Testing a local energy checked on a grid for a linear rotor in an axial field

(a) A linear rotor has H = L² + V with V = 6 cos θ − cos²θ, in units of its rotational constant. E₀ is its lowest energy. The ground state has no node, so work among functions of θ alone. Here ∇²ψ = ψ″ + ψ′ cot θ, with weight sin θ. With c = cos θ ∈ [−1, 1], V = 6c − c². Let C be the least value of Hξ/ξ at c = −1, 0 and 1, where ξ > 0 has −ξ′/ξ = (23c/12 − 1/2) sin θ. Prove or refute the claim E₀ ≥ C.
(b) As in (a), with V = 6 cos θ − 4 cos²θ (which becomes 6c − 4c²) and −ξ′/ξ = (35c/12 − 1/2) sin θ.

Bounds are rounded outwards (lower ones down, upper ones up), and in the proof C is rounded towards E₀. Gaps and percentages come from the rounded numbers as printed.

(a) The local energy is 6c − c² + (23c²/4 − c − 23/12) − (−529c⁴/144 + 23c³/12 + 493c²/144 − 23c/12 + 1/4) = 529c⁴/144 − 23c³/12 + 191c²/144 + 83c/12 − 13/6, with the values
  c = −1: 529/144 + 23/12 + 191/144 − 83/12 − 13/6 = −13/6
  c = 0: −13/6
  c = 1: 529/144 − 23/12 + 191/144 + 83/12 − 13/6 = 47/6
so C = −13/6 > −2.167. But at c = −1/2 it is 529/2304 + 23/96 + 191/576 − 83/24 − 13/6 = −1235/256, which is lower, so Barta's inequality with ξ does not give C.

Take ψ = 1 − c, so that ψ′ = sin θ. Averaging over the normalized measure, ⟨cⁿ⁺²⟩/⟨cⁿ⟩ = (n + 1)/(n + 3) and odd moments vanish, so ⟨c²⟩ = 1/3 and ⟨c⁴⟩ = 1/5. Then
  norm = ⟨c² − 2c + 1⟩ = 1/3 + 1 = 4/3
  kinetic = ⟨−c² + 1⟩ = −1/3 + 1 = 2/3
  potential = ⟨−c⁴ + 8c³ − 13c² + 6c⟩ = −1/5 − 13/3 = −68/15
and E₀ ≤ (2/3 − 68/15)/(4/3) = −29/10 = −2.9. That is less than C, so the claim is false.

A valid lower bound. For real W(θ), integrating ‖ψ′ + Wψ‖² by parts gives H = A†A + U, with A = d/dθ + W and U = V + div W − W², where div W = W′ + W cot θ. As A†A ≥ 0, E₀ ≥ inf U, and a number lies under U if the difference can be written with no negative term. With W = (bc + a) sin θ, U = b²c⁴ + 2abc³ + (a² − b² + 3b − 1)c² + (−2ab + 2a + 6)c − a² − b, and inf U is largest near a = −1.92 and b = −0.259. For W = (−21c/80 − 77/40) sin θ,
  div W = −63c²/80 − 77c/20 + 21/80 and W² = −441c⁴/6400 − 1617c³/1600 − 931c²/256 + 1617c/1600 + 5929/1600
  U = 441c⁴/6400 + 1617c³/1600 + 2367c²/1280 + 1823c/1600 − 5509/1600
  U + 147/40 = (c + 1)[(c + 1/2)²(441c/6400 + 2743/3200) + (c + 1)(c/64 + 447/25600) + 3/25600] ≥ 0
so E₀ ≥ −147/40 = −3.675.

So −3.675 ≤ E₀ ≤ −2.900, a gap of 23% of the zero-point energy (3.35). Numerically (uncertified) E₀ ≈ −3.6468. On the same scale the lower bound misses it by 0.84%, and the upper by 22%. C ≈ −2.1667 lies above the numerical E₀ by 44% of that scale.

(b) The local energy is 6c − 4c² + (35c²/4 − c − 35/12) − (−1225c⁴/144 + 35c³/12 + 1189c²/144 − 35c/12 + 1/4) = 1225c⁴/144 − 35c³/12 − 505c²/144 + 95c/12 − 19/6, with the values
  c = −1: 1225/144 + 35/12 − 505/144 − 95/12 − 19/6 = −19/6
  c = 0: −19/6
  c = 1: 1225/144 − 35/12 − 505/144 + 95/12 − 19/6 = 41/6
so C = −19/6 > −3.17. But at c = −1/2 it is 1225/2304 + 35/96 − 505/576 − 95/24 − 19/6 = −1819/256, which is lower, so Barta's inequality with ξ does not give C.

Take ψ = 1 − 2c, so that ψ′ = 2 sin θ. Averaging over the normalized measure, ⟨cⁿ⁺²⟩/⟨cⁿ⟩ = (n + 1)/(n + 3) and odd moments vanish, so ⟨c²⟩ = 1/3 and ⟨c⁴⟩ = 1/5. Then
  norm = ⟨4c² − 4c + 1⟩ = 4/3 + 1 = 7/3
  kinetic = ⟨−4c² + 4⟩ = −4/3 + 4 = 8/3
  potential = ⟨−16c⁴ + 40c³ − 28c² + 6c⟩ = −16/5 − 28/3 = −188/15
and E₀ ≤ (8/3 − 188/15)/(7/3) = −148/35 < −4.22. That is less than C, so the claim is false.

A valid lower bound. With W = a sin θ, U = (a² − 4)c² + (2a + 6)c − a², and inf U is largest near a = −2.23. For W = −(56/25) sin θ,
  div W = −112c/25 and W² = 3136/625 − 3136c²/625
  U = 636c²/625 + 38c/25 − 3136/625
  U + 13969/2500 = 636c²/625 + 38c/25 + 57/100 = (636/625)(c + 475/636)² + 19/7950 ≥ 0
so E₀ ≥ −13969/2500 > −5.59.

So −5.59 ≤ E₀ ≤ −4.22, a gap of 31% of the zero-point energy (4.46). Numerically (uncertified) E₀ ≈ −5.536. On the same scale the lower bound misses it by 1.2%, and the upper by 30%. C ≈ −3.167 lies above the numerical E₀ by 53% of that scale.